12 + 6 unequal charges on the sphere S² with the long-range repulsion −r

18 classical particles lie on the unit sphere in ℝ³: 12 of kind A with charge q = 1 and 6 of kind B with charge q = 3. A pair at chord distance r has the energy qq′ times −r. Enclose the lowest total energy E₀.

Bounds are rounded outwards (lower ones down, upper ones up). Unless stated otherwise, gaps come from the printed bounds, and shares of the gap are rounded so that they add up.

With t = x·y = 1 − r²/2, two unit charges have f(t) = −(2 − 2t)^(1/2). The zonal polynomials of S² are P₁ = t, P₂ = (3t² − 1)/2, P₃ = (5t³ − 3t)/2, P₄ = (35t⁴ − 30t² + 3)/8, … By the addition theorem, Σ_ij z_i z_j P_k(t_ij) ≥ 0 for any weights z.

First take z = q. Then any h = Σ c_k P_k ≤ f with c₁, c₂, … ≥ 0 gives E₀ ≥ [900c₀ − 66h(1)]/2, as Σq = 30 and Σq² = 66. That is the Delsarte–Yudin problem for M = 150/11 ≈ 13.636 equal particles. If their low multipoles vanished, a particle's partners would have Σ t^j = M⟨t^j⟩ − 1, with the uniform average ⟨t^j⟩, that is −1, 3.5455, −1, 1.7273, −1, 0.9481, … The best h of degree m touches f at the nodes t of their Gauss or Radau rule, with weights w, and proves 33 Σ w f. The table uses the unrounded t and w.
m | t (w) | f(t) | lower bound
1 | −0.079 (12.64) | −1.469 | −612.7
2 | −1 (3.09), 7/32 (9.55) | −2.000, −1.250 | −597.70
3 | −0.628 (6.02), 0.421 (6.62) | −1.804, −1.077 | −593.56
4 | −1 (1.25), −0.406 (5.96), 0.492 (5.43) | −2.000, −1.677, −1.008 | −592.808
5 | −0.868 (2.36), −0.291 (5.24), 0.512 (5.03) | −1.933, −1.607, −0.9877 | −592.693

A single h touches f at the same t for all pairs, whatever their charges. Instead give pairs of the kinds a and b their own h_ab = c_ab + Σ G_k[a, b] P_k ≤ f. If the matrices G_k are positive semidefinite, each multipole term T_k = ½ Σ_ij q_i q_j G_k[a_i, a_j] P_k(t_ij) is nonnegative, and E is a constant plus Σ_pairs qq′(f − h_ab) + Σ T_k. A certificate of degree 4, checked in interval arithmetic, is
h_AA = −1.34183 + 0.7846 P₁ + 0.1662 P₂ + 0.062 P₃ + 0.0222 P₄
h_AB = −1.34409 + 0.7722 P₁ + 0.151 P₂ + 0.0457 P₃ + 0.0109 P₄
h_BB = −1.34851 + 0.76 P₁ + 0.1372 P₂ + 0.0341 P₃ + 0.0054 P₄
The G_k pass an exact positivity test, with determinants 3.2×10⁻⁶, 1.6×10⁻⁶, 2.6×10⁻⁵, 1.1×10⁻⁶. The constant is qq′c_ab for each pair, less ½q² Σ_k G_k[a, a] for each particle:
E₀ ≥ 66 × (−1.34183) + 216 × (−1.34409) + 135 × (−1.34851) − 6 × 1.035 − 27 × 0.9367 = −592.43397.

Semidefinite programs give the best certificates. The middle columns are the dual optimum's nearest shell with at least 0.05 partners, as t (partners), and are uncertified.
degree | A around A | A around B | B around B | lower bound | seconds
1 | 0.011 (11) | −0.065 (12) | −0.146 (5) | −612.5 | 0.07
2 | 0.347 (9.09) | 0.236 (8.47) | 0.115 (4.05) | −597.47 | 0.1
4 | 0.689 (5.55) | 0.49 (4.18) | 0.309 (3.1) | −592.424 | 0.2
5 | 0.757 (4.09) | 0.505 (4.3) | 0.302 (3.01) | −592.185 | 0.3
7 | 0.774 (4.09) | 0.552 (2.53) | 0.324 (3.47) | −592.0663 | 0.4
12 | 0.781 (4.04) | 0.55 (2.28) | 0.337 (3.44) | −592.0491 | 0.6
20 | 0.782 (4.01) | 0.551 (2.24) | 0.337 (3.46) | −592.0481 | 0.97

The best of 800 numerical descents (point group Cs) has its nearest pairs in these ranges (up to four in a row).
pairs | t (partners) | energy of all such pairs
A around A | 0.82 to 0.67 (3.67), 0.52 (0.17), 0.43 to 0.25 (2.83), 0.15 (0.33) | −77.87747
A around B | 0.61 to 0.54 (2.83), 0.2 (0.33), 0.1 (0.33), 0.02 to −0.21 (2.5) | −323.73632
B around B | 0.35 to 0.31 (3), −0.26 (0.33), −0.41 (0.33), −0.68 (0.67) | −190.40727
So −592.0481 ≤ E₀ ≤ −592.0210. Relative to the correlation energy (the 36.02 saved over random positions), the gap is 1.9% with a single h of degree 5, and with matrices 57% at degree 1, 15% at 2, 1.1% at 4, 0.46% at 5, 0.13% at 7, 0.078% at 12 and 0.075% at 20.

From unrounded values, the last gap comes from f − h on AA pairs (28%), f − h on AB pairs (19%), T₃ (16%), f − h on BB pairs (12%) and other terms, each no larger (25% in all). In the degree-20 certificate, the top eigenvectors of G₁, G₂, …, times the charges, weight a B 2.94, 2.64, 2.04, 1.23, 0.29 times as much as an A, against the charge ratio 3.